Error bounds on the valence s population of Ga in Ga₂

Ga₂ has a bond of 3.05 Å along z. Ĥ is the Coulomb Hamiltonian of 6 electrons (56 more are frozen) in 8 orbitals: 7σg² 7σu² 8σg² of Hartree–Fock (RHF) in cc-pVTZ, and the 5 virtual combinations closest to the STO-3G space. Its rounded integrals define a finite-basis problem, not the continuum one. Energies are in mEh, with totals counted from E(RHF) = −3846.527 Eh. The Fock levels are 7σg −473, 7σu −381, 8σg −187, 4πu 101, 4πg 154 and 8σu 240. Percentages are uncertified weights of vectors in excitations i → a of the RHF determinant (only the largest are listed).

ψ is the lowest of 176 ¹Ag states (in D₂h), and A is the valence s population of Ga, the number of electrons in that atomic orbital, averaged over the 2 such atoms. Operators are projected on these states. Atomic orbitals are the valence STO-3G functions, projected on the active orbitals and Löwdin-orthogonalized. Enclose ⟨A⟩ in ψ from the means E, a and standard deviations σ, Δ of Ĥ, A in trial states φ: the normalized Møller–Plesset wavefunctions through a given order. A sharp floor under the second level may be used. Bounds are rounded outwards. Widths are taken from the printed bounds; other table entries, intermediate steps and diagnostics use unrounded values.

As an exception, ratios quoted in the text come from the printed numbers. Bounds on sin θ are rounded up, and the worst-case cos θ down.

The one-electron matrix of A has the rounded eigenvalues 0 (×6), 0.5 (×2). Filling the unrounded ones from either end with 3 pairs gives A₋ = 0 ≤ A ≤ A₊ = 2. Shell by shell, RHF gives 2×0.4731 (7σg) + 2×0.4720 (7σu) + 2×0.0269 (8σg) ≈ 1.944. The determinant's Δ² = 2×0.115² (7σu → 8σu) ≈ 0.16², and its σ² = 188² is 35% 7σg 7σu → 4πu 4πg, 12% 7σu² → 4πg² and 12% 8σg² → 8σu². The second ¹Ag level (70% 8σg² → 4πu²), rounded down, is β = 54. A verified Cholesky factorization of Ĥ − β plus a rank-one term proves that only ψ lies below it (this step needs the whole matrix, and is not timed below).

Write ψ = φ cos θ + χ sin θ, with χ ⊥ φ. Any admixture of levels above β adds to the spread of φ's energy, so (Temple, Eckart) tan θ ≤ σ/(β − E), which for order 1 is 79.19/(54 + 45.3): at worst, sin θ = 0.6235 and cos θ = 0.7818. If B ⪰ 0 has mean b in φ, Cauchy–Schwarz gives ⟨B⟩ ≥ ⟨ψ|B|φ⟩²/b ≥ (b cos θ − Δ sin θ)²/b for a positive bracket (Weinhold). Here a = 1.921 and Δ = 0.2147. For B = A the bracket is 1.921×0.7818 − 0.2147×0.6235 = 1.368, so ⟨A⟩ ≥ 1.368²/1.921 ≈ 0.97. For B = 2 − A the bracket is 0.079×0.7818 − 0.2147×0.6235 = −0.072, which adds nothing to A₊.

The same steps for each trial state, with the milliseconds taken to find it, give:
φ | dimension | ms | E | σ | a | Δ | sin θ ≤ | lower | upper
RHF | 1 | <0.1 | 0.0 | 188 | 1.944 | 0.162 | 0.961 | 0.07 | A₊
order 1 | 30 | 0.1 | −45.3 | 79.2 | 1.921 | 0.215 | 0.624 | 0.97 | A₊
order 2 | 137 | 0.2 | −53.4 | 39.7 | 1.903 | 0.254 | 0.347 | 1.51 | A₊
order 3 | 176 | 0.2 | −55.3 | 20.9 | 1.893 | 0.273 | 0.188 | 1.72 | 1.98
order 4 | 176 | 0.3 | −55.7 | 11.0 | 1.889 | 0.281 | 0.0997 | 1.81 | 1.94
order 6 | 176 | 0.3 | −55.8 | 3.06 | 1.886 | 0.287 | 0.0279 | 1.868 | 1.902
order 8 | 176 | 0.4 | −55.9 | 1.11 | 1.886 | 0.288 | 0.0101 | 1.879 | 1.892

The RHF value, 1.9441, is first excluded by order 4, and order 8 proves that correlation in this space lowers ⟨A⟩ by 0.052 to 0.066. The width at order 8 is 22% of 0.0582, the distance from RHF's 1.9441 to the uncertified true 1.8859.

Diagonalization (uncertified) gives E₀ = −55.86 and ⟨A⟩ = 1.8859, and locates the slack. For some of the trial states, the table compares the bound on sin θ that an exact E₀ would allow with the true value, and then shows what the error χ is made of and how much it changes ⟨A⟩:
φ | E − E₀ | Eckart's √((E − E₀)/(β − E₀)) | true sin θ | χ | unsigned cosine of χ and (A − a)φ | linear term, sin 2θ ⟨χ, Aφ⟩ | ⟨A⟩ − a
order 1 | 11 | 0.32 | 0.14 | 79% doubles | 0.36 | −0.021 | −0.035
order 2 | 2.4 | 0.15 | 0.068 | 64% doubles | 0.40 | −0.014 | −0.017
order 3 | 0.61 | 0.075 | 0.035 | 58% doubles | 0.34 | −0.0066 | −0.0074
order 4 | 0.17 | 0.039 | 0.021 | 62% doubles | 0.24 | −0.0027 | −0.0029
order 6 | 0.020 | 0.014 | 0.010 | 81% doubles | 0.041 | −0.00024 | −0.00026

At order 2, the bound on sin θ is 5.1 times the truth: it allows for an error only 110 above E₀, while the root-mean-square excitation is 589.

With order 8's sin θ ≤ 0.0101, other observables are bounded too:
observable | range | RHF | a | Δ | lower | upper
quadrupole moment Θ_zz, ½Σq(3z² − r²) over all charges q, about the centre of nuclear charge (in ea₀²) | [−43, 30.6] | −15.64 | −14.21 | 11.8 | −14.45 | −13.96
Ga–Ga π bond order, ½(u†v + v†u) summed over spin, for their atomic p_x orbitals u and v | [−1, 1] | 0 | 0.0027 | 0.135 | −0.0001 | 0.0056

Varying Ga–Ga, with new orbitals, order 8 gives:
Ga–Ga | β − E | σ | sin θ ≤ | range | a | Δ | lower | upper
2.70 Å | 91 | 1.67 | 0.0183 | [0, 2] | 1.852 | 0.307 | 1.839 | 1.863
3.05 Å | 110 | 1.11 | 0.0101 | [0, 2] | 1.886 | 0.288 | 1.879 | 1.892
3.60 Å | 112 | 0.921 | 0.00825 | [0, 2] | 1.9106 | 0.272 | 1.9059 | 1.9151
4.10 Å | 104 | 0.931 | 0.00900 | [0, 2] | 1.9196 | 0.267 | 1.9146 | 1.9244
4.90 Å | 88 | 0.856 | 0.00975 | [0, 2] | 1.925 | 0.264 | 1.919 | 1.930

So ⟨A⟩ rises at each step up to 3.60 Å.